A band-filling lower bound for the Kondo lattice model on the face-centred cubic lattice at n = 4/5

Spin-½ electrons move on an infinite three-dimensional lattice. Each site i also has a localized spin ½, labelled i′. The bond vectors, in the lattice basis, are (1,0,0), (0,1,0), (0,0,1), (1,0,−1), (1,−1,0), (0,1,−1). Each site has twelve bonds.

  H = −Σ_bonds t T_ij + Σ_sites J_K S_i·S_i′,

with T_ij = Σ_σ (c†_iσ c_jσ + h.c.), n_i = n_i↑ + n_i↓ and S_i the spin at i. Here t = 1 and J_K = 6. There are n = 4/5 electrons per site, and e is the ground-state energy per site. How well does Pauli's principle for composite fermions bound e?

Bounds are rounded outwards (lower ones down, upper ones up). Gaps and percentages come from the printed numbers.

All sites are equivalent, so a ground state averaged over lattice symmetries and spin rotations has ⟨n_iσ⟩ = 2/5. Let F_i = (S_i′·σ)c_i, with σ the Pauli matrices, and y = S_i·S_i′. Summed over spin, c†F = 2y and F†F = (3/4)n_i − 2y. The mean anticommutators are 1 for c and 3/4 − 2⟨y⟩ for F, with no cross term, and ⟨y⟩ ≥ −3/5 makes the latter at most 39/20. For any μ and λ, H − (μ − 3λ/4)N is a quadratic form in (c, F), and each level ε of the hopping matrix gives it the block [[ε − μ, 1.5 + λ/2], [1.5 + λ/2, λ]]. Since 0 ≤ A†A ≤ {A, A†} for any sum A of these operators, the matching block of occupations lies between 0 and diag(1, 39/20). Its least energy f is the sum of the negative eigenvalues of that diagonal matrix times the form's block. They solve E² − τE + D = 0, with τ the product's trace and D its determinant. With both spins,
  e ≥ 0.8μ − 0.6λ + 2 avg f(ε),
where avg is the mean over the levels.

The band is ε = −2 cos k₁ − 2 cos k₂ − 2 cos k₃ − 2 cos(k₁ − k₃) − 2 cos(k₁ − k₂) − 2 cos(k₂ − k₃). Let w sum the products of t over the walks of j steps from the origin to each site. By j:
    1: 1 on (−1,0,0), (−1,0,1), (−1,1,0), (0,−1,0), (0,−1,1), (0,0,−1), (0,0,1), (0,1,−1), (0,1,0), (1,−1,0), (1,0,−1), (1,0,0). Σw² = 12.
    2: 12 on (0,0,0); 4 on 18 sites; 2 on 24 sites; 1 on 12 sites. Σw² = 540.
    3: 48 on (0,0,0); 45 on 12 sites; 24 on 6 sites; 18 on 24 sites; 12 on 12 sites; 9 on 24 sites; 6 on 8 sites; 3 on 48 sites; 1 on 12 sites. Σw² = 42240.
    4: 540 on (0,0,0); 360 on 12 sites; 288 on 6 sites; 204 on 24 sites; 148 on 12 sites; 96 on 24 sites; 72 on 8 sites; 52 on 48 sites; 36 on 6 sites; 24 on 36 sites; 16 on 24 sites; 12 on 24 sites; 6 on 24 sites; 4 on 48 sites; 1 on 12 sites. Σw² = 4038300.
    5: 4320 on (0,0,0); 3520 on 12 sites; 2640 on 6 sites; 2080 on 24 sites; 1600 on 12 sites; 1240 on 24 sites; 960 on 8 sites; 710 on 48 sites; 480 on 6 sites; 405 on 12 sites; 370 on 24 sites; 280 on 24 sites; 220 on 24 sites; 160 on 24 sites; 115 on 48 sites; 100 on 24 sites; 50 on 48 sites; 40 on 12 sites; 30 on 24 sites; 25 on 24 sites; 20 on 24 sites; 10 on 48 sites; 5 on 48 sites; 1 on 12 sites. Σw² = 423550512.
The moment M_j = avg ε^j is (−1)^j w at the start, and M_2j = Σw². These and longer walks give M_1 = 0, M_2 = 12, M_3 = −48, M_4 = 540, M_5 = −4320, M_6 = 42240, M_7 = −403200 and M_8 = 4038300.

A site's |t| add up to 12, so x = ε/12 lies in [−1, 1], and any polynomial p(x) ≤ f there gives a bound. It suffices that p ≤ 0, p ≤ τ and p² − τp + D ≥ 0, which exact root isolation confirms. The mean of x^j is M_j/12^j.
  μ = −2.2, λ = 0.6: τ = ε + 3.37, D = 1.17ε − 3.744, p = −6.667x² + 4.856x − 0.885, and −2.12 + 2(−0.885 − 6.667 × 1/12) gives e ≥ −5.0012.
  μ = −1.9, λ = 0.7: τ = ε + 3.265, D = 1.365ε − 4.080375, p = 0.124x⁴ − 2.654x³ − 6.938x² + 5.522x − 0.974, and −1.94 + 2(−0.974 − 6.938 × 1/12 − 2.654 × (−1/36) + 0.124 × 5/192) gives e ≥ −4.8905.
  μ = −1.9, λ = 0.7: τ = ε + 3.265, D = 1.365ε − 4.080375, p = −7.607x⁶ − 11.293x⁵ − 2.665x⁴ − 1.022x³ − 6.531x² + 5.464x − 0.973, and −1.94 + 2(−0.973 − 6.531 × 1/12 − 1.022 × (−1/36) − 2.665 × 5/192 − 11.293 × (−5/288) − 7.607 × 55/3888) gives e ≥ −4.8797.
For the last, with each entry rounded from its exact value:
ε | τ | D | roots | f | p
−12 | −8.735 | −20.460 | −10.655, 1.920 | −10.655 | −10.925
−9 | −5.735 | −16.365 | −7.826, 2.091 | −7.826 | −7.831
−6 | −2.735 | −12.270 | −5.128, 2.393 | −5.128 | −5.143
−3 | 0.265 | −8.175 | −2.730, 2.995 | −2.730 | −2.732
0 | 3.265 | −4.080 | −0.965, 4.230 | −0.965 | −0.973
3 | 6.265 | 0.015 | 0.002, 6.263 | 0 | −0.054
6 | 9.265 | 4.110 | 0.467, 8.798 | 0 | −0.640
9 | 12.265 | 8.205 | 0.710, 11.555 | 0 | −5.857
12 | 15.265 | 12.300 | 0.853, 14.412 | 0 | −24.627

Upper bounds come from trial states. Uncorrelated sites, filled at random so as to minimize just the on-site terms, have energy −3.6. A Fermi sea among frozen local spins (hardly any net spin) gives e ≤ −3.0779. Separate rods holding 5/12 of the bonds, in matrix-product states of bond dimension 120, give e ≤ −4.1230. A gap is the distance from a lower bound to −4.1230, relative to the energy −3.6 + 4.1230 = 0.5230 gained over the uncorrelated sites.

Higher degrees use longer walks:
highest degree allowed | μ | λ | lower bound | gap | seconds
2 | −2.2 | 0.6 | −5.0012 | 168% | 0.1
4 | −1.9 | 0.7 | −4.8905 | 147% | 0.1
6 | −1.9 | 0.7 | −4.8797 | 145% | 0.1
8 | −1.88 | 0.66 | −4.8650 | 142% | 0.1
12 | −1.87 | 0.66 | −4.8632 | 142% | 0.3
16 | −1.88 | 0.66 | −4.8628 | 141% | 0.7
24 | −1.89 | 0.67 | −4.8607 | 141% | 0.9

Bounding the two parts of H separately gives −2.7603 for the free band (at degree 24) and −3.6 for the on-site term, or −6.3603 together, a gap of 428%. The table's last row closes 67% of that. With λ = 0, which leaves out the identity for F†F, degree 24 gives −5.1950 in place of −4.8607.

Anderson's bound instead spreads one cell of H − μN over equivalent terms of an operator h on the sites 000 001 010 100, numbered from 1, and takes its lowest level over all particle numbers. Sites are named by position, so 100 is the site at (1,0,0). The best weights, at μ = −0.85, round to
  h = −6(T_12 + T_13 + T_14 + T_23 + T_24 + T_34)/6 + 6(S_1·S_1′ + S_2·S_2′ + S_3·S_3′ + S_4·S_4′)/4 + 0.85(n_1 + n_2 + n_3 + n_4)/4.
With 0, 1, 2, … electrons the lowest levels are about 0.00, −3.47, −5.854, −5.839, −5.855, −4.81, −2.98, −0.64, 1.70. The proved minimum gives e ≥ −5.8547 − 0.85 × 0.8 = −6.5347. A separate certificate, not shown, has less rounded coefficients, and its own minimum over all particle numbers gives −6.5345.
Below, J_K varies, and new upper bounds are from mean-field states or uncorrelated sites.
J_K | separate parts | degree 24 | cluster | upper bound
1.5 | −3.6603 | −2.9869 | −5.1587 | −2.7466
3 | −4.5603 | −3.4979 | −5.5638 | −2.8210
6 | −6.3603 | −4.8607 | −6.5345 | −4.1230
12 | −9.9603 | −8.1022 | −9.1094 | −7.2000
24 | −17.1603 | −15.0899 | −15.5702 | −14.4000
The cluster never beats the degree-24 bound here.

Result: −4.8607 ≤ e ≤ −4.1230, a gap of 141%. The lower bound comes from band filling at degree 24, by a separate certificate that is not shown.